A renormalized lower bound for the spin-½ XYZ chain

Each site n ∈ ℤ has a spin Sₙ of length ½ (ħ = 1), and

H = Σₙ [SˣₙSˣₙ₊₁ + 0.75 SʸₙSʸₙ₊₁ + 2 SᶻₙSᶻₙ₊₁].

Bound the ground-state energy per site, e, by consistent marginals that a matrix-product tensor compresses.

Bounds are rounded outwards (lower ones down, upper ones up). Gaps come from the printed numbers.

Turning every second spin by π about y makes the summand −SˣₙSˣₙ₊₁ + 0.75 SʸₙSʸₙ₊₁ − 2 SᶻₙSᶻₙ₊₁, and all below is in that frame. Take the matrix-product state with A(↑) = [[7, 0], [0, 0]] and A(↓) = [[0, 3], [3, 0]]. On the entries 11, 12, 22 of a symmetric M, its transfer map M → ΣAMAᵀ is [[49, 0, 9], [0, 9, 0], [9, 0, 0]], with leading eigenvalue (49 + 5√109)/2 ≈ 50.60. Contracting with the fixed point [[0.849, 0], [0, 0.151]] (shown rounded) on both sides gives ⟨SˣₙSˣₙ₊₁⟩ = 0.083477, ⟨SʸₙSʸₙ₊₁⟩ = −0.083477 and ⟨SᶻₙSᶻₙ₊₁⟩ = 0.220305, so e ≤ −0.5866. Bond dimension χ = 48 gives e ≤ −0.59131. The best product state found has −0.50000, which puts the correlation energy at about 0.09131. Gaps to −0.59131, in brackets below, are fractions of that.

Minimizing the energy over density matrices of a window whose left and right marginals agree gives e ≥ −0.938 on 2 sites (380%), −0.649 on 3 (63%), −0.649 on 4 (63%), −0.612 on 5 (23%), −0.612 on 6 (23%), −0.6010 on 7 (11%) and −0.6010 on 8 (11%), the last in 15 s.

Beyond six sites, keep only ω = (1⊗W⊗1)ρ(1⊗W⊗1)ᵀ, of side 4χ², where W sends the inner spins to the product of their matrices: ↑↑ → [[49, 0], [0, 0]], ↑↓ → [[0, 21], [0, 0]], ↓↑ → [[0, 0], [21, 0]], ↓↓ → [[9, 0], [0, 9]], and so on. If R and L multiply in one more spin's matrix on the right and on the left, the next length's ω′ ⪰ 0 has tr_right ω′ = (1⊗R)ω(1⊗R)ᵀ and tr_left ω′ = (L⊗1)ω(L⊗1)ᵀ. The state is also averaged over the rotation by π about z and the rotation by π about x, which the six-site ρ must respect. The true state meets all these conditions whatever the tensor, so each entry below is a lower bound on e. A column ends when it stalls, closes the gap or reaches a preset length.

sites | side of ρ | the tensor above | a χ = 3 tensor with energy −0.59076 | a χ = 4 tensor with energy −0.59113
8 | 256 | −0.6010 (11%), 0.2 s | −0.6010 (11%), 0.5 s | −0.6010 (11%), 3 s
12 | 4096 | −0.59821 (7.6%), 0.4 s | −0.5945 (3.5%), 2 s | −0.5943 (3.3%), 14 s
16 | 65536 | −0.5982 (7.5%), 0.5 s | −0.5930 (1.9%), 3 s | −0.5926 (1.4%), 23 s
24 | 2²⁴ | not run | −0.5925 (1.3%), 5 s | −0.59189 (0.64%), 38 s
32 | 2³² | not run | −0.5925 (1.3%), 6 s | not run

Compression leaves a gap of 0.00058 at best in this table, 17 times smaller than the 0.00969 of eight full sites. A random χ = 2 tensor gives −0.5965 (5.7%) on 12 sites, which beats the tensor above there. Altogether −0.59189 ≤ e ≤ −0.59131. The lower bound comes from the table's entry for 24 sites and χ = 4, and the upper from the state with χ = 48, by separate certificates that are not printed.

uncertified mean, in the turned frame | optimum on 24 sites, χ = 4 | a trial state of large χ
SˣₙSˣₙ₊₁ | 0.1024 | 0.1006
SʸₙSʸₙ₊₁ | −0.0994 | −0.0977
SᶻₙSᶻₙ₊₁ | 0.2075 | 0.2087